Raising a lower bound a few operators at a time: one Si–C σ bond and three Si–H σ bonds of the anion [CH-]=C(C)[SiH3]

The anion C₃H₇Si⁻ (SMILES [CH-]=C(C)[SiH3], with its heavy atoms numbered from the left). Bond lengths in Å: C2–Si 1.88; Si–H9, Si–H10 1.49; Si–H11 1.48. We keep 8 electrons in 8 localized RHF/cc-pVDZ orbitals, and freeze the other 32. Filled in the mean field: 1 = σ(C2–Si), 2 = σ(Si–H11), 3 = σ(Si–H9), 4 = σ(Si–H10). Empty: 5 = σ*(Si–H9), 6 = σ*(Si–H10), 7 = σ*(Si–H11), 8 = σ*(C2–Si).

Let a_p and b_p remove an up and a down electron from orbital p, and E_pq = a_p†a_q + b_p†b_q. Then H = Σ h_pq E_pq + ½ Σ (pq|rs) (E_pq E_rs − δ_qr E_ps) is defined by these rounded integrals, with h_pq = h_qp and (pq|rs) = (qp|rs) = (rs|pq). Any others are set to zero. That can drop small repulsion integrals. With that and the rounding, this H is only a model of the active space. Energies are in millihartree.
h11 = −2595, h22 = −2551, h33 = −2542, h44 = −2542, h55 = −1993, h66 = −1993, h77 = −2004, h88 = −1883, h12 = −80, h13 = −75, h14 = −75, h15 = −20, h16 = −20, h17 = −19, h18 = 147, h23 = −84, h24 = −84, h25 = −39, h26 = −39, h27 = −140, h28 = 24, h34 = −90, h35 = −137, h36 = −44, h37 = −38, h38 = 23, h45 = −44, h46 = −137, h47 = −38, h48 = 23, h56 = −15, h57 = −5, h58 = 8, h67 = −5, h68 = 8, h78 = 1
(11|11) = 600, (11|22) = 267, (11|33) = 264, (11|44) = 264, (11|55) = 304, (11|66) = 304, (11|77) = 301, (11|88) = 498, (22|22) = 588, (22|33) = 267, (22|44) = 267, (22|55) = 297, (22|66) = 297, (22|77) = 482, (22|88) = 278, (33|33) = 585, (33|44) = 269, (33|55) = 471, (33|66) = 296, (33|77) = 298, (33|88) = 275, (44|44) = 585, (44|55) = 296, (44|66) = 471, (44|77) = 298, (44|88) = 275, (55|55) = 435, (55|66) = 315, (55|77) = 317, (55|88) = 304, (66|66) = 435, (66|77) = 317, (66|88) = 304, (77|77) = 449, (77|88) = 301, (88|88) = 462
(15|15) = 14, (16|16) = 14, (17|17) = 15, (18|18) = 113, (25|25) = 16, (26|26) = 16, (27|27) = 109, (28|28) = 14, (35|35) = 105, (36|36) = 16, (37|37) = 16, (38|38) = 13, (45|45) = 16, (46|46) = 105, (47|47) = 16, (48|48) = 13, (56|56) = 23, (57|57) = 22, (58|58) = 21, (67|67) = 22, (68|68) = 21, (78|78) = 21
(11|18) = 80, (11|27) = 42, (11|28) = −31, (11|35) = 42, (11|38) = −31, (11|46) = 42, (11|48) = −31, (11|56) = −24, (11|57) = −21, (11|58) = −12, (11|67) = −21, (11|68) = −12, (11|78) = −14, (22|17) = 31, (22|18) = −41, (22|27) = −86, (22|35) = 40, (22|37) = 33, (22|46) = 40, (22|47) = 33, (22|56) = −11, (22|57) = 25, (22|58) = 20, (22|67) = 25, (22|68) = 20, (22|78) = −31, (33|15) = 30, (33|18) = −41, (33|25) = 32, (33|27) = 41, (33|35) = −85, (33|45) = 34, (33|46) = 40, (33|56) = 29, (33|57) = 24, (33|58) = −29, (33|67) = −13, (33|68) = 19, (33|78) = 19, (44|16) = 30, (44|18) = −41, (44|26) = 32, (44|27) = 41, (44|35) = 40, (44|36) = 34, (44|46) = −85, (44|56) = 29, (44|57) = −13, (44|58) = 19, (44|67) = 24, (44|68) = −29, (44|78) = 19, (55|15) = 16, (55|18) = −36, (55|25) = 18, (55|27) = 40, (55|35) = −50, (55|45) = 20, (55|46) = 39, (55|56) = 16, (55|57) = 12, (55|58) = −14, (66|16) = 16, (66|18) = −36, (66|26) = 18, (66|27) = 40, (66|35) = 39, (66|36) = 20, (66|46) = −50, (66|56) = 16, (66|67) = 12, (66|68) = −14, (77|17) = 17, (77|18) = −41, (77|27) = −54, (77|35) = 40, (77|37) = 20, (77|46) = 40, (77|47) = 20, (77|57) = 13, (77|67) = 13, (77|78) = −16, (88|18) = 76, (88|27) = 37, (88|28) = −22, (88|35) = 37, (88|38) = −22, (88|46) = 37, (88|48) = −22, (88|56) = −16, (88|57) = −12, (88|67) = −12
(13|18) = −10, (14|18) = −10, (15|58) = −14, (16|68) = −14, (17|78) = −15, (25|27) = 10, (25|57) = 14, (26|27) = 10, (26|67) = 14, (27|28) = −13, (28|78) = 10, (35|36) = 11, (35|38) = −13, (36|56) = 14, (37|57) = 14, (38|58) = 10, (45|46) = 11, (45|56) = 14, (46|48) = −13, (47|67) = 14, (48|68) = 10, (56|78) = 14, (57|68) = 13, (58|67) = 13

E₀ is the lowest energy of this finite-basis H for 8 electrons with total spin 0. ⟨H⟩ is linear in the moments γ_pq = ⟨E_pq⟩ and Γ(pq|rs) = ⟨E_pq E_rs⟩ − δ_qr γ_ps, the spin-free one- and two-electron reduced density matrices (RDMs). As H is real, we can take the state to be real, with γ_pq = γ_qp and Γ(pq|rs) = Γ(rs|pq) = Γ(qp|sr). Minimizing ⟨H⟩ over all values of the moments that meet a chosen set of necessary conditions is a semidefinite program, and gives a lower bound (the variational 2-RDM method, or bootstrap).

Our operators are the excitations E_pq, the triplet excitations M_pq = √6 b_p†a_q, the singlet pairs S_pq = b_q a_p + b_p a_q, the triplet pairs T_pq = √6 a_q a_p, the hole pairs S† and T†, and c_p = √2 a_p and c†. The square roots only clear fractions. Averaging a state over all directions of its spin leaves γ and Γ unchanged, so we always do so, for trial states too. Then γ and Γ determine the averages of our operators' products. Normal ordering gives
⟨E_pq†E_rs⟩ = δ_pr γ_qs + Γ(qp|rs)
⟨M_pq†M_rs⟩ = 3δ_pr γ_qs − Γ(qp|rs) − 2Γ(qs|rp)
⟨S_pq†S_rs⟩ = Γ(pr|qs) + Γ(ps|qr)
For holes, add 2δ_pq w_rs + 2δ_rs w_pq − δ_ps w_rq − δ_rq w_ps to each Γ(pq|rs), where w = δ − γ.

The N-representability conditions that we impose are:
- Sum rules, two for the number of electrons and one for the total spin: Σ γ_pp = 8, Σ_r Γ(pq|rr) = 7γ_pq and Σ_r Γ(pr|rq) = −2γ_pq.
- Box bounds: 0 ≤ γ_pp ≤ 2, 0 ≤ Γ(pp|qq) ≤ 4, and any other γ is within ±1 and Γ within ±2.
- ⟨A†A⟩ ≥ 0 for each single operator A above.
- The square O†O has ⟨O†O⟩ ≥ 0 for every real combination O of the operators in a chosen basis, so that their moment matrix ⟨A†B⟩ is positive semidefinite. It has a block for each type of operator, and the constant 1 counts as type E. Complete blocks give the P (S, T), Q (S†, T†) and G (E, M) conditions.

This H is small enough to diagonalize, so we do that first. To make a trial state, we take the main kets of the exact lowest state, and optimize and round their amplitudes. This trial state, which we don't normalize, gives an upper bound. In its kets, pq creates the singlet pair a_p†b_q† + a_q†b_p†, and pp creates a_p†b_p†.
ψ = 200|11 22 33 44⟩ − 17|11 22 33 66⟩ − 17|11 22 44 55⟩ − 17|11 33 44 77⟩ − 16|22 33 44 88⟩ − 9|15 22 33 44⟩ − 9|16 22 33 44⟩ − 9|17 22 33 44⟩ + 8|11 28 33 44⟩ − 5|11 22 33 47⟩ + 5|11 22 33 48⟩ − 5|11 22 37 44⟩ + 5|11 22 38 44⟩ − 4|11 22 33 45⟩ − 4|11 22 36 44⟩ − 4|11 25 33 44⟩ − 4|11 26 33 44⟩ − 3|11 22 33 46⟩ − 3|11 22 35 44⟩ + 3|18 22 33 44⟩ + 2|11 22 33 68⟩ + 2|11 22 44 58⟩ − 2|11 27 33 44⟩ − |11 22 33 55⟩ − |11 22 33 56⟩ − |11 22 33 77⟩ − |11 22 33 88⟩ − |11 22 34 55⟩ − |11 22 34 66⟩ − |11 22 44 56⟩ − |11 22 44 66⟩ − |11 22 44 77⟩ − |11 22 44 88⟩ + |11 22 55 66⟩ − |11 23 44 55⟩ − |11 24 33 66⟩ − |11 28 33 66⟩ − |11 28 44 55⟩ − |11 33 44 55⟩ − |11 33 44 57⟩ − |11 33 44 66⟩ − |11 33 44 67⟩ + |11 33 44 78⟩ + |11 33 66 77⟩ + |11 44 55 77⟩ + |15 22 33 66⟩ + |15 33 44 77⟩ + |16 22 44 55⟩ + |16 33 44 77⟩ + |17 22 33 66⟩ + |17 22 44 55⟩ + |22 33 66 88⟩ + |22 44 55 88⟩ + |33 44 77 88⟩
Its energy is U ≈ −11774.069, and its correlation energy, counted from the determinant of its most occupied natural orbitals, is 37. The orbitals hold 1.98, 1.98, 1.98, 1.98, 0.02, 0.02, 0.02 and 0.02 electrons. By the gap we mean U minus the lower bound, and by a gain or loss a rise or fall of the lower bound. We also solve with complete blocks beforehand, and use that bound and E₀ to judge our progress and decide when to stop.

We start from 177 operators, and add 11 by a quick search that, after each solve, takes the candidate with the highest estimated gain per operator. That gives this basis:
Complete blocks: c, c†
Block E: all but E14, E24, E34, E41, E42, E43, E48, E54, E61, E62, E63, E65, E74, E76, E84 and E86
Block M: all but M14, M16, M24, M26, M34, M36, M42, M43, M45, M47, M54, M61, M62, M63, M65, M67, M68, M74, M76, M84 and M86
Block S: all but S14, S16, S24, S26, S34, S36, S45, S47, S48, S56, S67 and S68
Block S†: all but S14†, S16†, S24†, S26†, S34†, S36†, S45†, S47†, S48†, S56†, S67† and S68†
Block T: all but T14, T16, T24, T26, T34, T36, T45, T47, T48, T56, T67 and T68
Block T†: all but T14†, T16†, T24†, T26†, T34†, T36†, T45†, T47†, T48†, T56†, T67† and T68†
The bound is then −11865.8.

At each step we look for single operators or small groups that would rule out the current minimizer, and shortlist them, mainly by cheap estimates that use ψ. We try each candidate by solving again, and keep the one that raises the bound most per operator. Those that we show or work through are picked afterwards: the winner, and a sample that favours large gains and violations. Choices are made before rounding, and ties or very near ties are broken arbitrarily. Gains, losses and computed bounds follow from the rounded gaps, so a very small gain or loss shows as zero. Moments, matrix entries, weights and other diagnostics are each rounded from unrounded values, so they can disagree in the last digits, or show as zero when small. Numbers are computed in floating point unless they are called proved. Proved bounds are rounded outwards, and the windows between them come from the printed numbers, as do percentages. By the minimizer we mean the optimal moments, taken near their analytic centre if they aren't unique.

The dual solution is a certificate: it writes ⟨H⟩ as the bound plus nonnegative terms, such as weighted squares. A term's slack is its value in ψ, so the slacks add up to the gap and show where the bound, or ψ, falls short. In a tight certificate, an operator's square can therefore have a large weight only if the operator nearly annihilates ψ. A certificate's split into squares isn't unique, so squares that we quote in different places can come from different splits. If a square averages to −v at the minimizer, forcing it up to zero should raise the bound by about kv²/2, where k is its stiffness. A new operator often gains more than that, since it allows other squares too. One extra solve gives the stiffness of every square: 1/k = gᵀ(∇²Φ)⁻¹g, where g is the gradient of that average with respect to the independent moments, and Φ = −μ Σ log det is the interior-point solver's barrier, summed over the blocks and scalar inequalities, at the central path's point with μ = gap/200.

Step 1. The gap is 91.7. We try 24 candidates, and show 9.
Terms with most slack, taking at most one from each block: the square of M41 + 0.26 M81 − 0.08 M18 − 0.04 M77 + … with weight 68 has 26; the square of c8 + 0.35 c7 + 0.34 c5 + 0.21 c4 + … with weight 102 has 12; the square of c3† + 0.97 c4† + 0.93 c2† + 0.84 c1† + … with weight 92 has 8.
(a) The minimizer has Γ(22|48) = −1.11 (0.09 in ψ; coefficient 0 in ⟨H⟩), γ44 = 1.87, γ48 = −0.31, γ88 = 0.08, Γ(22|44) = 3.71, Γ(22|88) = 0.11, Γ(24|42) = −1.85, Γ(24|82) = 0.55 and Γ(28|82) = −0.04. For O = M24 − M28,
⟨O†O⟩ = [3γ44 − 2Γ(22|44) − Γ(24|42)] + [3γ88 − 2Γ(22|88) − Γ(28|82)] − 2[3γ48 − 2Γ(22|48) − Γ(24|82)] = 0.04 + 0.06 − 1.48 = −1.38, against 0.06 in ψ.
Adding M24 would give the enlarged matrix the lowest eigenvalue −0.83, whose eigenvector's square has stiffness 0.49, which suggests a gain of 0.2. It gains 0.2.
(b) The minimizer has Γ(11|48) = 0.97 (0.09 in ψ; coefficient −62 in ⟨H⟩, counting every term with this moment) and γ48 = −0.31 (0.05 in ψ; coefficient 46 in ⟨H⟩). For A = S14† and B = S18†,
⟨A†A⟩ = 2 − γ11 − γ44 + Γ(11|44) + Γ(14|41) = 0.01
⟨A†B⟩ = −γ48 + Γ(11|48) + Γ(14|81) = 0.79, ⟨B†B⟩ = 2 − γ11 − γ88 + Γ(11|88) + Γ(18|81) = 0.01
So O = A − B has ⟨O†O⟩ = −1.6, against 0.01 in ψ.
Adding S14† would give eigenvalue −1.0 and stiffness 17, so we expect 8.5. It gains 43.3.
(c) The minimizer has Γ(14|81) = −0.49 (−0.05 in ψ; coefficient −20 in ⟨H⟩), Γ(14|41) = −1.83 and Γ(18|81) = −0.03. For O = E14 + E18,
⟨O†O⟩ = [γ44 + Γ(14|41)] + [γ88 + Γ(18|81)] + 2[γ48 + Γ(14|81)] = 0.04 + 0.05 − 1.60 = −1.51, against 0.04 in ψ.
Adding E14 would give eigenvalue −0.93 and stiffness 28, so we expect 12. It gains 44.0.
Gains from other candidates: E48 → 52.5; E84 → 47.6; M14 → 47.2; M54 → 3.8; S56 → 3.9; T14† → 43.0.
We keep E48, which moves an electron from σ*(C2–Si) to σ(Si–H10). Since E48 puts an electron into the nearly full σ(Si–H10), it nearly annihilates ψ, and its square averages to only 0.0027 there. The new certificate has E48 in the square of E48 − 0.64 E45 − 0.63 E11 + 1.33 + …, with weight 42, and its cross terms with E48 supply −53 of the coefficient −62 of Γ(11|48) in ⟨H⟩.

Step 2. The gap is 39.2. We try 24 candidates, and show 10.
(a) The minimizer has Γ(38|56) = 0.07 (0.00 in ψ; coefficient 0 in ⟨H⟩) and γ56 = 0.026 (0.008 in ψ; coefficient −30 in ⟨H⟩). For A = M65, B = M66 and C = M38,
⟨A†A⟩ = 3γ55 − 2Γ(55|66) − Γ(56|65) = 0.05
⟨A†B⟩ = 3γ56 − 3Γ(56|66) = 0.08, ⟨B†B⟩ = 3γ66 − 3Γ(66|66) = 0.03
⟨A†C⟩ = −2Γ(36|58) − Γ(38|56) = −0.07, ⟨B†C⟩ = −2Γ(36|68) − Γ(38|66) = 0.01, ⟨C†C⟩ = 3γ88 − 2Γ(33|88) − Γ(38|83) = 0.03
So O = A − 0.9B + 0.8C has ⟨O†O⟩ = −0.18, against 0.041 in ψ.
Adding M65 would give eigenvalue −0.15 and stiffness 59, so we expect 0.7. It gains 2.5.
(b) The minimizer has Γ(26|27) = −0.25 (−0.01 in ψ; coefficient 20 in ⟨H⟩) and Γ(27|27) = −0.24 (−0.17 in ψ; coefficient 109 in ⟨H⟩). For A = M27, B = M62 and C = M72,
⟨A†A⟩ = 3γ77 − 2Γ(22|77) − Γ(27|72) = 0.10
⟨A†B⟩ = −3Γ(26|27) = 0.74, ⟨B†B⟩ = 3γ22 − 2Γ(22|66) − Γ(26|62) = 5.81
⟨A†C⟩ = −3Γ(27|27) = 0.73, ⟨B†C⟩ = −2Γ(22|67) − Γ(26|72) = −0.06, ⟨C†C⟩ = 3γ22 − 2Γ(22|77) − Γ(27|72) = 5.85
So O = A − 0.1B − 0.1C has ⟨O†O⟩ = −0.079, against 0.056 in ψ.
Adding M62 would give eigenvalue −0.15 and stiffness 130, so we expect 1.5. It gains 3.5.
(c) The minimizer has Γ(14|71) = 0.59 (0.05 in ψ; coefficient 0 in ⟨H⟩), γ11 = 1.95, γ77 = 0.04, Γ(11|11) = 1.94, Γ(11|47) = −0.25, Γ(44|77) = 0.02 and Γ(47|74) = −0.01. For O = M11 + M47,
⟨O†O⟩ = [3γ11 − 3Γ(11|11)] + [3γ77 − 2Γ(44|77) − Γ(47|74)] − 2[Γ(11|47) + 2Γ(14|71)] = 0.03 + 0.09 − 1.86 = −1.74, against 0.04 in ψ.
Adding M47 would give eigenvalue −1.2 and stiffness 0.23, so we expect 0.2. It gains 0.8.
Gains from other candidates: E54 → 1.8; E61 → 3.5; E62 → 4.4; M14 → 2.3; S67† → 4.0; S68† → 4.1; T68† → 2.9.
We keep E62, which moves an electron from σ(Si–H11) to σ*(Si–H10).

Step 3. The gap is 34.8. We try 24 candidates, and show 8.
Slack in each block or other part of the certificate, leaving out any that rounds to zero: E 17.2, M 5.1, S 3.8, S† 3.1, T 0.4, T† 0.1, c† 5.1.
Terms with most slack: the square of c4† + 0.84 c3† + 0.78 c2† + 0.7 c1† + … with weight 108 has 5; the square of E44 + 0.48 E66 + 0.37 E67 − 1.67 + … with weight 112 has 3.4; the square of S66 + 0.99 S55 + 0.93 S88 + 0.88 S77 + … with weight 21 has 2.6.
The off-diagonal moments that lower the minimizer's energy most, relative to ψ, are Γ(46|46) = −0.27 (−0.17 in ψ; coefficient 105 in ⟨H⟩), Γ(22|47) = −0.26 (−0.09 in ψ; coefficient 66 in ⟨H⟩), Γ(16|44) = −0.35 (−0.17 in ψ; coefficient 60 in ⟨H⟩) and Γ(18|18) = −0.24 (−0.15 in ψ; coefficient 113 in ⟨H⟩).
The minimizer has Γ(35|36) = −0.17 (−0.01 in ψ; coefficient 22 in ⟨H⟩) and Γ(35|35) = −0.22 (−0.17 in ψ; coefficient 105 in ⟨H⟩). For A = M35, B = M13, C = M53 and D = M63,
⟨A†A⟩ = 3γ55 − 2Γ(33|55) − Γ(35|53) = 0.081
⟨A†B⟩ = −3Γ(13|53) = 0.028, ⟨B†B⟩ = 3γ33 − 2Γ(11|33) − Γ(13|31) = 0.11
⟨A†C⟩ = −3Γ(35|35) = 0.65, ⟨B†C⟩ = −Γ(13|35) − 2Γ(15|33) = 0.29, ⟨C†C⟩ = 3γ33 − 2Γ(33|55) − Γ(35|53) = 5.87
⟨A†D⟩ = −3Γ(35|36) = 0.51, ⟨B†D⟩ = −Γ(13|36) − 2Γ(16|33) = 0.52, ⟨C†D⟩ = −2Γ(33|56) − Γ(35|63) = −0.02, ⟨D†D⟩ = 3γ33 − 2Γ(33|66) − Γ(36|63) = 5.79
So O = A + 0.4B − 0.1C − 0.1D has ⟨O†O⟩ = −0.060, against 0.046 in ψ.
Adding M63 would give eigenvalue −0.086 and stiffness 200, so we expect 0.7. It gains 2.3.
Other candidates:
add | lowest eigenvector of the enlarged matrix | eigenvalue −v | eigenvector's square in ψ | k | kv²/2 | gain
E61 | 0.4 E11 − 0.4 E66 − 0.4 E67 − 0.1 E61 + … | −0.028 | 0.019 | 2300 | 0.9 | 3.1
E74 | 0.4 E44 − 0.4 E47 − 0.3 E22 − 0.1 E74 + … | −0.022 | 0.024 | 1600 | 0.4 | 1.4
M14 | 0.7 M14 + 0.5 M17 − 0.3 M46 + 0.2 M15 + … | −0.58 | 0.035 | 1.6 | 0.3 | 2.0
M47 | 0.7 M47 + 0.5 M11 − 0.3 M22 − 0.3 M33 + … | −1.1 | 0.01 | 0.21 | 0.1 | 0.5
M61 | 0.7 M11 − 0.6 M66 − 0.2 M55 − 0.1 M61 + … | −0.094 | 0.039 | 280 | 1.2 | 2.9
S56† | 0.6 S33† + 0.5 S44† − 0.4 S15† + 0.2 S56† + … | −0.13 | 0.10 | 140 | 1.2 | 3.8
T68† | 0.9 T18† + 0.2 T46† + 0.2 T38† − 0.1 T68† + … | −0.050 | 0.019 | 800 | 1.0 | 2.7
We keep S56†, which puts a singlet pair into σ*(Si–H9) and σ*(Si–H10).

Step 4. The gap is 31.0. We try 24 candidates, and show 8.
The minimizer has Γ(46|48) = 0.15 (0.02 in ψ; coefficient −26 in ⟨H⟩) and Γ(44|44) = 1.949 (1.978 in ψ). For A = S44†, B = S68† and C = S66†,
⟨A†A⟩ = 4 − 4γ44 + 2Γ(44|44) = 0.083
⟨A†B⟩ = 2Γ(46|48) = 0.31, ⟨B†B⟩ = 2 − γ66 − γ88 + Γ(66|88) + Γ(68|86) = 1.94
⟨A†C⟩ = 2Γ(46|46) = −0.52, ⟨B†C⟩ = −2γ68 + 2Γ(66|68) = 0.05, ⟨C†C⟩ = 4 − 4γ66 + 2Γ(66|66) = 3.90
So O = A − 0.2B + 0.13C has ⟨O†O⟩ = −0.035, against 0.073 in ψ.
Adding S68† would give eigenvalue −0.076 and stiffness 360, so we expect 1.0. It gains 4.1.
Other candidates:
add | eigenvector | −v | in ψ | k | kv²/2 | gain
E61 | 0.4 E67 − 0.4 E11 + 0.4 E44 + 0.1 E61 + … | −0.027 | 0.018 | 2700 | 1.0 | 2.6
E84 | 0.6 E46 + 0.4 E17 + 0.3 E15 − 0.1 E84 + … | −0.037 | 0.029 | 1000 | 0.7 | 1.9
M14 | 0.7 M14 + 0.6 M17 + 0.2 M15 − 0.2 M46 + … | −0.47 | 0.036 | 1.2 | 0.1 | 1.8
M47 | 0.7 M47 + 0.5 M11 − 0.3 M22 − 0.3 M33 + … | −1.1 | 0.01 | 0.18 | 0.1 | 0.3
M61 | 0.7 M11 − 0.6 M66 − 0.2 M17 − 0.1 M61 + … | −0.085 | 0.032 | 310 | 1.1 | 2.6
T14† | 0.7 T14† + 0.7 T17† + 0.2 T15† + 0.1 T46† + … | −0.34 | 0.025 | 1.2 | 0.1 | 0.1
T68† | 0.9 T18† + 0.2 T46† + 0.1 T38† − 0.1 T68† + … | −0.047 | 0.017 | 950 | 1.0 | 2.7
We keep S68†, which puts a singlet pair into σ*(Si–H10) and σ*(C2–Si). To see why S18† and S68† go together, note that S18†|16 22 33 44⟩ = −S68†|11 22 33 44⟩. These kets have amplitudes −9 and 200 in ψ, so they cancel in S18† − 0.045 S68†. Its square averages to 0.0088 in ψ, against 0.013 for S18† alone. The new certificate has S68† in the square of S18† − 0.5 S46† + 0.41 S44† − 0.1 S68† + …, with weight 140, and its cross terms with S68† supply −22 of the coefficient −26 of Γ(46|48) in ⟨H⟩.

Step 5. The gap is 26.86. We try 24 candidates, and show 7.
add | eigenvector | −v | in ψ | k | kv²/2 | gain
E14 | 0.7 E14 − 0.7 E17 − 0.2 E15 + 0.1 E46 + … | −0.49 | 0.012 | 0.88 | 0.11 | 0.32
E61 | 0.5 E67 − 0.4 E11 + 0.4 E16 + 0.1 E61 + … | −0.023 | 0.016 | 2100 | 0.56 | 1.61
M14 | 0.7 M14 + 0.6 M17 − 0.3 M46 + 0.2 M15 + … | −0.56 | 0.032 | 1.0 | 0.16 | 1.03
M16 | 0.7 M16 + 0.5 M55 − 0.4 M44 + 0.3 M75 + … | −0.18 | 0.011 | 20 | 0.32 | 0.84
M47 | 0.7 M47 + 0.5 M11 − 0.3 M22 − 0.3 M33 + … | −1.2 | 0.01 | 0.14 | 0.10 | 0.32
S68 | 0.7 S68 + 0.4 S88 − 0.3 S66 + 0.3 S18 + … | −0.052 | 0.0030 | 210 | 0.28 | 1.01
T68† | 0.9 T18† + 0.4 T46† + 0.2 T17† − 0.08 T68† + … | −0.028 | 0.011 | 790 | 0.31 | 1.16
We keep E61, which moves an electron from σ(C2–Si) to σ*(Si–H10).

Step 6. The gap is 25.25. We try 24 candidates, and show 6.
Off the diagonal, the energy is lowered most by Γ(22|47) = −0.26 (−0.09 in ψ; coefficient 66 in ⟨H⟩), Γ(46|46) = −0.26 (−0.17 in ψ; coefficient 105 in ⟨H⟩), Γ(18|18) = −0.22 (−0.15 in ψ; coefficient 113 in ⟨H⟩) and Γ(27|27) = −0.23 (−0.17 in ψ; coefficient 109 in ⟨H⟩).
add | eigenvector | −v | in ψ | k | kv²/2 | gain
E74 | 0.4 E47 − 0.4 E44 + 0.3 E22 + 0.1 E74 + … | −0.019 | 0.017 | 2000 | 0.36 | 1.19
M14 | 0.7 M14 + 0.5 M17 − 0.4 M46 + 0.2 M15 + … | −0.63 | 0.031 | 1.1 | 0.22 | 0.91
M47 | 0.7 M47 + 0.5 M11 − 0.3 M22 − 0.3 M33 + … | −1.2 | 0.01 | 0.14 | 0.10 | 0.37
M65 | 0.7 M65 − 0.4 M37 + 0.3 M15 + 0.3 M25 + … | −0.12 | 0.027 | 54 | 0.39 | 0.81
S67 | 0.7 S67 − 0.5 S46 + 0.4 S35 − 0.2 S15 + … | −0.12 | 0.004 | 37 | 0.27 | 0.48
S67† | 0.8 S46† − 0.3 S35† + 0.3 S27† − 0.2 S67† + … | −0.038 | 0.028 | 300 | 0.22 | 0.99
We keep E74, which moves an electron from σ(Si–H10) to σ*(Si–H11).

Step 7. The gap is 24.06. We try 24 candidates, and show 7.
(a) The minimizer has Γ(37|56) = −0.08 (0.00 in ψ; coefficient 0 in ⟨H⟩) and Γ(15|56) = 0.07 (0.00 in ψ; coefficient 0 in ⟨H⟩). For A = M65, B = M37 and C = M15,
⟨A†A⟩ = 3γ55 − 2Γ(55|66) − Γ(56|65) = 0.06
⟨A†B⟩ = −2Γ(36|57) − Γ(37|56) = 0.081, ⟨B†B⟩ = 3γ77 − 2Γ(33|77) − Γ(37|73) = 0.03
⟨A†C⟩ = −Γ(15|56) − 2Γ(16|55) = −0.06, ⟨B†C⟩ = −2Γ(13|75) − Γ(15|73) = 0.00, ⟨C†C⟩ = 3γ55 − 2Γ(11|55) − Γ(15|51) = 0.03
So O = A − 0.9B + 0.7C has ⟨O†O⟩ = −0.13, against 0.065 in ψ.
Adding M65 would give eigenvalue −0.12 and stiffness 55, so we expect 0.40. It gains 0.91.
(b) The minimizer has Γ(37|56) = −0.08 (0.00 in ψ; coefficient 0 in ⟨H⟩), Γ(15|56) = 0.07 (0.00 in ψ; coefficient 0 in ⟨H⟩), γ55 = 0.03, γ77 = 0.04, Γ(15|51) = −0.01, Γ(15|73) = 0.01, Γ(37|73) = −0.02 and Γ(56|65) = −0.01. For O = E65 + 0.8 E37 − 0.7 E15,
⟨O†O⟩ = [γ55 + Γ(56|65)] + 0.64[γ77 + Γ(37|73)] + 0.49[γ55 + Γ(15|51)] + 1.6Γ(37|56) − 1.4Γ(15|56) − 1.12Γ(15|73) = 0.020 + 0.013 + 0.010 − 0.128 − 0.098 − 0.011 = −0.194, against 0.020 in ψ.
Adding E65 would give eigenvalue −0.12 and stiffness 65, so we expect 0.47. It gains 1.21.
Gains from other candidates: M47 → 0.22; M61 → 1.07; S56 → 0.64; S68 → 0.74; S67† → 0.65.
We keep E65, which moves an electron from σ*(Si–H9) to σ*(Si–H10). Since E65 takes an electron from the nearly empty σ*(Si–H9), it nearly annihilates ψ, and its square averages to only 0.021 there. The new certificate has E65 in the square of E11 + 0.91 E88 − 0.52 E65 − 4.79 + …, with weight 81.

Step 8. The gap is 22.85. We try 25 candidates, and show 8.
Slack by part: E 8.9, M 4.0, S 2.6, S† 2.7, T 0.2, T† 0.1, c† 4.4.
Terms with most slack: the square of c4† + 0.71 c3† + 0.66 c2† + 0.59 c1† + … with weight 127 has 4.4; the square of E44 + 0.59 E66 + 0.35 E56 − 2.11 + … with weight 121 has 2.0; the square of S55 + 0.95 S66 + 0.64 S88 + 0.64 S77 + … with weight 27 has 1.8.
add | eigenvector | −v | in ψ | k | kv²/2 | gain
E76 | 0.7 E76 − 0.5 E28 − 0.4 E46 − 0.3 E17 + … | −0.10 | 0.009 | 42 | 0.21 | 0.77
E84 | 0.4 E17 + 0.4 E15 − 0.3 E87 − 0.1 E84 + … | −0.019 | 0.018 | 1500 | 0.27 | 0.85
M45 | 0.7 M45 + 0.5 M11 − 0.3 M33 − 0.3 M22 + … | −0.46 | 0.012 | 0.12 | 0.01 | 0.18
M47 | 0.7 M47 + 0.5 M11 − 0.3 M22 − 0.3 M33 + … | −0.91 | 0.014 | 0.12 | 0.05 | 0.22
M61 | 0.7 M66 − 0.6 M11 − 0.2 M21 + 0.09 M61 + … | −0.037 | 0.010 | 460 | 0.31 | 0.96
M62 | 0.6 M22 − 0.6 M66 + 0.3 M12 − 0.08 M62 + … | −0.026 | 0.020 | 510 | 0.17 | 0.70
M84 | 0.5 M44 − 0.5 M88 + 0.3 M38 + 0.08 M84 + … | −0.031 | 0.025 | 290 | 0.14 | 0.42
S68 | 0.7 S68 + 0.4 S88 − 0.4 S66 + 0.3 S18 + … | −0.037 | 0.0027 | 260 | 0.18 | 0.62
We keep M61, which moves an electron from σ(C2–Si) to σ*(Si–H10) and flips its spin. Note that M11|16 22 33 44⟩ = −M61|11 22 33 44⟩. These kets have amplitudes −9 and 200 in ψ, so they cancel in M11 − 0.045 M61. Its square averages to 0.025 in ψ, against 0.037 for M11 alone. The new certificate has M61 in the square of M11 − 0.65 M66 + 0.21 M88 − 0.07 M61 + …, with weight 39.

Step 9. The gap is 21.89. We try 24 candidates, and show 8.
add | eigenvector | −v | in ψ | k | kv²/2 | gain
E14 | 0.7 E14 − 0.6 E17 − 0.3 E15 + 0.2 E25 + … | −0.44 | 0.011 | 0.70 | 0.07 | 0.28
M14 | 0.7 M14 + 0.6 M17 + 0.4 M15 − 0.2 M25 + … | −0.44 | 0.034 | 0.73 | 0.07 | 0.88
M47 | 0.7 M47 + 0.5 M11 − 0.3 M22 − 0.3 M33 + … | −0.93 | 0.014 | 0.12 | 0.05 | 0.25
M62 | 0.6 M66 − 0.6 M22 − 0.2 M27 + 0.08 M62 + … | −0.030 | 0.017 | 530 | 0.24 | 0.92
M65 | 0.6 M65 + 0.4 M56 + 0.3 M25 − 0.3 M35 + … | −0.031 | 0.028 | 200 | 0.10 | 0.27
M86 | 0.7 M86 + 0.6 M27 + 0.2 M17 − 0.1 M18 + … | −0.16 | 0.029 | 8.4 | 0.11 | 0.51
S68 | 0.7 S68 + 0.5 S88 − 0.4 S66 + 0.3 S18 + … | −0.038 | 0.0038 | 250 | 0.18 | 0.62
S67† | 0.7 S46† + 0.4 S27† − 0.4 S22† − 0.1 S67† + … | −0.018 | 0.012 | 780 | 0.13 | 0.69
We keep M62, which moves an electron from σ(Si–H11) to σ*(Si–H10) and flips its spin.

Step 10. The gap is 20.97. We try 24 candidates, and show 9.
add | eigenvector | −v | in ψ | k | kv²/2 | gain
E63 | 0.4 E33 − 0.4 E67 + 0.4 E68 − 0.08 E63 + … | −0.012 | 0.016 | 4100 | 0.30 | 0.90
E84 | 0.5 E17 + 0.4 E15 − 0.3 E87 − 0.1 E84 + … | −0.020 | 0.019 | 1500 | 0.30 | 0.82
M14 | 0.7 M14 + 0.6 M17 + 0.4 M15 − 0.2 M25 + … | −0.43 | 0.034 | 0.72 | 0.07 | 0.90
M45 | 0.7 M45 + 0.5 M11 − 0.3 M33 − 0.3 M22 + … | −0.61 | 0.012 | 0.10 | 0.02 | 0.16
M47 | 0.7 M47 + 0.5 M11 − 0.3 M22 − 0.3 M33 + … | −0.93 | 0.013 | 0.11 | 0.05 | 0.26
M68 | 0.7 M68 + 0.5 M66 − 0.3 M88 − 0.3 M18 + … | −0.078 | 0.022 | 92 | 0.28 | 0.79
S56 | 0.7 S56 − 0.4 S25 + 0.3 S35 + 0.3 S78 + … | −0.021 | 0.0041 | 560 | 0.12 | 0.24
S68 | 0.7 S68 + 0.4 S88 − 0.4 S66 + 0.3 S18 + … | −0.036 | 0.0035 | 270 | 0.17 | 0.60
T14† | 0.7 T14† + 0.6 T17† + 0.4 T15† − 0.06 T12† + … | −0.35 | 0.024 | 0.65 | 0.04 | 0.03
We keep E63, which moves an electron from σ(Si–H9) to σ*(Si–H10).

Step 11. The gap is 20.07. We try 24 candidates, and show 9.
(a) The minimizer has Γ(14|71) = 0.44 (0.05 in ψ; coefficient 0 in ⟨H⟩), γ47 = −0.089 (−0.05 in ψ; coefficient −76 in ⟨H⟩), γ44 = 1.96, γ77 = 0.04, Γ(11|44) = 3.89, Γ(11|47) = −0.17, Γ(11|77) = 0.04, Γ(14|41) = −1.94 and Γ(17|71) = −0.01. For O = M14 + M17,
⟨O†O⟩ = [3γ44 − 2Γ(11|44) − Γ(14|41)] + [3γ77 − 2Γ(11|77) − Γ(17|71)] + 2[3γ47 − 2Γ(11|47) − Γ(14|71)] = 0.04 + 0.05 − 0.73 = −0.64, against 0.074 in ψ.
Adding M14 would give eigenvalue −0.43 and stiffness 0.72, so we expect 0.07. It gains 0.90.
(b) The minimizer has Γ(24|72) = −0.12 (0.05 in ψ; coefficient 0 in ⟨H⟩), Γ(24|42) = −1.95 and Γ(27|72) = −0.01. For O = E24 + E27,
⟨O†O⟩ = [γ44 + Γ(24|42)] + [γ77 + Γ(27|72)] + 2[γ47 + Γ(24|72)] = 0.01 + 0.03 − 0.42 = −0.38, against 0.034 in ψ.
Adding E24 would give eigenvalue −0.32 and stiffness 0.13, so we expect 0.01. It gains 0.01. The new minimizer satisfies this square mainly by moving Γ(24|72) from −0.12 to 0.09.
Gains from other candidates: E14 → 0.26; E84 → 0.88; M45 → 0.17; M47 → 0.27; M65 → 0.25; M86 → 0.35; S68 → 0.52.
We keep M14, which moves an electron from σ(Si–H10) to σ(C2–Si) and flips its spin. The new certificate has M14 in the square of M11 − 0.57 M18 − 0.46 M14 + 0.27 M22 + …, with weight 29, and its cross terms with M14 supply −31 of the coefficient −62 of Γ(11|48) in ⟨H⟩.

Step 12. The gap is 19.17. We try 24 candidates, and show 7.
Gains from some candidates: E76 → 0.51; E84 → 0.66; E86 → 0.50; M26 → 0.17; M47 → 0.22; M63 → 0.65; M68 → 0.56.
A larger group can help where its members can't. So when progress is slow, we may also add many of a block's operators at once, and repeatedly drop those that the certificate needs least. Of the groups along the way that are small enough for one step (never over 14) and keep over 15% of the gain that the pruning starts with, we take the one that gains most per operator. Blocks that are hardly violated or lack fewer than four operators are left out. A dash means that the operators added gain too little to be worth pruning, or that pruning left no such group.
block | lowest eigenvalue if complete | missing operators | gain from all | group left by pruning | its gain | per operator
E | −0.19 | 10 | 6.91 | E24, E34, E42, E43, E84 | 3.94 | 0.79
M | −0.30 | 18 | 9.65 | M24, M34, M42, M43 | 3.77 | 0.94
S | −0.17 | 12 | 2.13 | S56, S67, S68 | 0.86 | 0.29
S† | −0.15 | 10 | 4.45 | S14†, S16†, S24†, S26†, S34†, S36†, S45†, S47†, S48†, S67† | 4.45 | 0.45
T | −0.14 | 12 | 0.49 | – | – | –
T† | −0.17 | 12 | 2.63 | T48†, T68† | 0.81 | 0.41
We keep M24, M34, M42 and M43.

In tables, O combines the new operators, and perhaps some already in the basis, so that its square has a negative average at the minimizer.

Steps 13 to 18, showing only what we keep:
step | gap | add | O | ⟨O†O⟩ | in ψ | gain
13 | 15.40 | M63 | M66 − 0.5 M33 + 0.06 M63 + 0.05 M61 | −0.010 | 0.013 | 0.94
14 | 14.46 | M84 | M44 − 0.7 M88 − 0.4 M48 + 0.08 M84 | −0.016 | 0.024 | 0.64
15 | 13.82 | M54 | M44 − M55 − 0.1 M54 − 0.05 M51 + 0.03 M84 | −0.017 | 0.033 | 0.66
16 | 13.16 | M74 | M77 − 0.8 M44 + 0.5 M37 + 0.1 M74 + 0.06 M71 | −0.030 | 0.029 | 0.91
17 | 12.25 | E86 | E86 − 0.8 E17 + 0.8 E37 | −0.070 | 0.022 | 0.67
18 | 11.58 | M68 | M18 − 0.5 M68 − 0.1 M81 + 0.03 M62 | −0.020 | 0.014 | 0.54

With 21 operators added, the bound is −11785.11 and the gap is 11.04. We stop here to keep the program small.

To judge what completing one block would gain, we can add up kv²/2 over the negative eigenvectors that it would have at the last minimizer:
block | lowest eigenvalue | Σ kv²/2 | gain
E | −0.089 | 0.46 | 1.98
M | −0.24 | 0.79 | 1.72
S | −0.17 | 0.48 | 1.32
S† | −0.033 | 0.50 | 1.42
T | −0.024 | 0.13 | 0.22
T† | −0.023 | 0.12 | 0.42
Completing every block, which gives all of P, Q and G, would leave a gap of 6.74. Adding the T1 and T2 conditions as well, ⟨O†O + OO†⟩ ≥ 0 for every cubic O, would leave 1.652.

The sum-of-squares certificate for the conditions that we chose, rounded to rational numbers and verified in exact arithmetic, proves E₀ ≥ −11785.12. These are some of its main squares:
weight | operator | slack
259 | E22 + 0.86 E77 + 0.43 E88 − 3.7 + … | 0.6
206 | E11 + 0.85 E88 + 0.32 E66 − 2.6 + … | 0.6
156 | M11 + 0.47 M44 + 0.47 M77 + 0.47 M22 + … | 0.3
142 | S44† − 0.45 S46† + 0.1 S66† − 0.04 S68† + … | 0.4
135 | S11† + 0.29 S18† + 0.1 S88† + 0.07 S12† + … | 0.5
133 | S33† − 0.44 S35† + 0.1 S55† + 0.09 S38† + … | 0.3
Note that S44†|11 22 33 66⟩ = S66†|11 22 33 44⟩. These kets have amplitudes −17 and 200 in ψ, so they cancel in S44† + 0.085 S66†. Its square averages to 0.0016 in ψ, against 0.029 for S44† alone.

With the trial state, we have proved −11785.12 ≤ E₀ ≤ −11774.06, a window of 11.06, or 30% of ψ's correlation energy. Our earlier diagonalization gave E₀ ≈ −11775.68, so the lower bound is off by 9.44 and the upper by 1.62.